Free energy of the ternary alloy on the square lattice with third neighbours

The infinite square lattice with third neighbours has a site at each integer (x,y). Bonds join sites that differ by (1,0), (0,1), (2,0) or (0,2). Each site holds an atom a, b or c, at equal chemical potentials. aᵢ is 1 if site i holds a, [ab]ᵢⱼ is 1 if the two sites hold one a and one b, both are otherwise 0, and so on. The Boltzmann weight has a factor (4/5)^([ab]ᵢⱼ) · (4/3)^([ac]ᵢⱼ − [bc]ᵢⱼ) for each bond. Z sums these weights on a box of N sites with free boundaries. Bound p = lim (ln Z)/N, which is −βf per site.

Bounds are rounded outwards (lower ones down, upper ones up), and the gaps between them come from the printed numbers.

Give the states a, b, c independent probabilities (20/41, 1/41, 20/41) on every site. By Gibbs–Bogoliubov, p is at least any state's entropy plus its mean log weight, here 0.7909 + 0.0952 ln(4/5) + 1.9036 ln(4/3) + 0.0952 ln(3/4), so p ≥ 1.2899.

Order the sites by y, then x, and write the weight as a product of one factor W per site, which depends on that site and on a few earlier ones, its shield. Summing over the last site turns its W into a number R(shield), and so on backwards, so each site multiplies Z by between min R and max R. Moving a positive factor from some sites in one W to their translates in another leaves p unchanged, and can make R more even. Site 0 is the origin, and its shield is the first k of 1, 2, … = (−1,0), (−2,0), (0,−1), (0,−2), (1,−1), (2,−1), (2,−2), (1,−2), (3,−1).

With nothing moved, only the sites that interact with site 0 matter.
W = (4/5)^([ab]₀₁ + [ab]₀₂ + [ab]₀₃ + [ab]₀₄) · (4/3)^([ac]₀₁ + [ac]₀₂ + [ac]₀₃ + [ac]₀₄ − [bc]₀₁ − [bc]₀₂ − [bc]₀₃ − [bc]₀₄). The 81 sums run from R(bbbb) = 0.410 + 1 + 0.316 = 1.726 to R(aaaa) = 1 + 0.410 + 3.160 = 4.570.
Hence, rounding outwards, 1.726 ≤ e^p ≤ 4.571, and 0.545 ≤ p ≤ 1.520.

At k = 4, move factors from 3,4 to 0,3; 1 to 0; 2 to 0; 3 to 0 and 4 to 0.
W = (4/5)^([ab]₀₁ + [ab]₀₂ + [ab]₀₃ + [ab]₀₄) · (4/3)^([ac]₀₁ + [ac]₀₂ + [ac]₀₃ + [ac]₀₄ − [bc]₀₁ − [bc]₀₂ − [bc]₀₃ − [bc]₀₄) · (12/13)^([ac]₀₃ − [ac]₃₄) · (9/13)^(3b₀ − b₁ − b₂ − b₄) · (8/11)^(b₀ − b₃). The 81 sums run from R(aabc) = 1.467 + 0.159 + 1.833 = 3.459 to R(aaaa) = 1 + 0.099 + 2.917 = 4.016.
Hence, rounding outwards, 3.459 ≤ e^p ≤ 4.017, and 1.240 ≤ p ≤ 1.391.

Next, arbitrary moved factors are optimized for each side separately, the lower one by a local search. The upper bound is then the Markov entropy decomposition, which replaces the entropy per site by that of a site given its shield. Gaps are relative to Δ = p − 0.9003, the gain over uniformly random states, which is 0.424 at the midpoint of the best bounds.
k | shield states | p ≥ | p ≤ | gap/Δ | time
4 | 81 | 1.291 | 1.354 | 15% | 0.3 s
5 | 243 | 1.291 | 1.353 | 15% | 0.5 s
6 | 729 | 1.305 | 1.347 | 9.9% | 0.9 s
7 | 2,187 | 1.307 | 1.344 | 8.7% | 3 s
8 | 6,561 | 1.318 | 1.332 | 3.3% | 18 s
9 | 19,683 | 1.318 | 1.331 | 3.1% | 130 s

Adding (1,−2) at k = 8 divides the gap by 2.6. The Bethe approximation, 1.3300, is not excluded by the bounds. At k = 5, the upper bound is 1.520 with nothing moved, 1.445 with one-site factors and 1.353 with pairs, as with all factors.

The local distribution that attains the k = 9 upper bound has, uncertified, ⟨[ab]ᵢⱼ⟩ = 0.022, ⟨[ac]ᵢⱼ⟩ = 0.548 and ⟨[bc]ᵢⱼ⟩ = 0.020, against 0.024, 0.476 and 0.024 in the product state.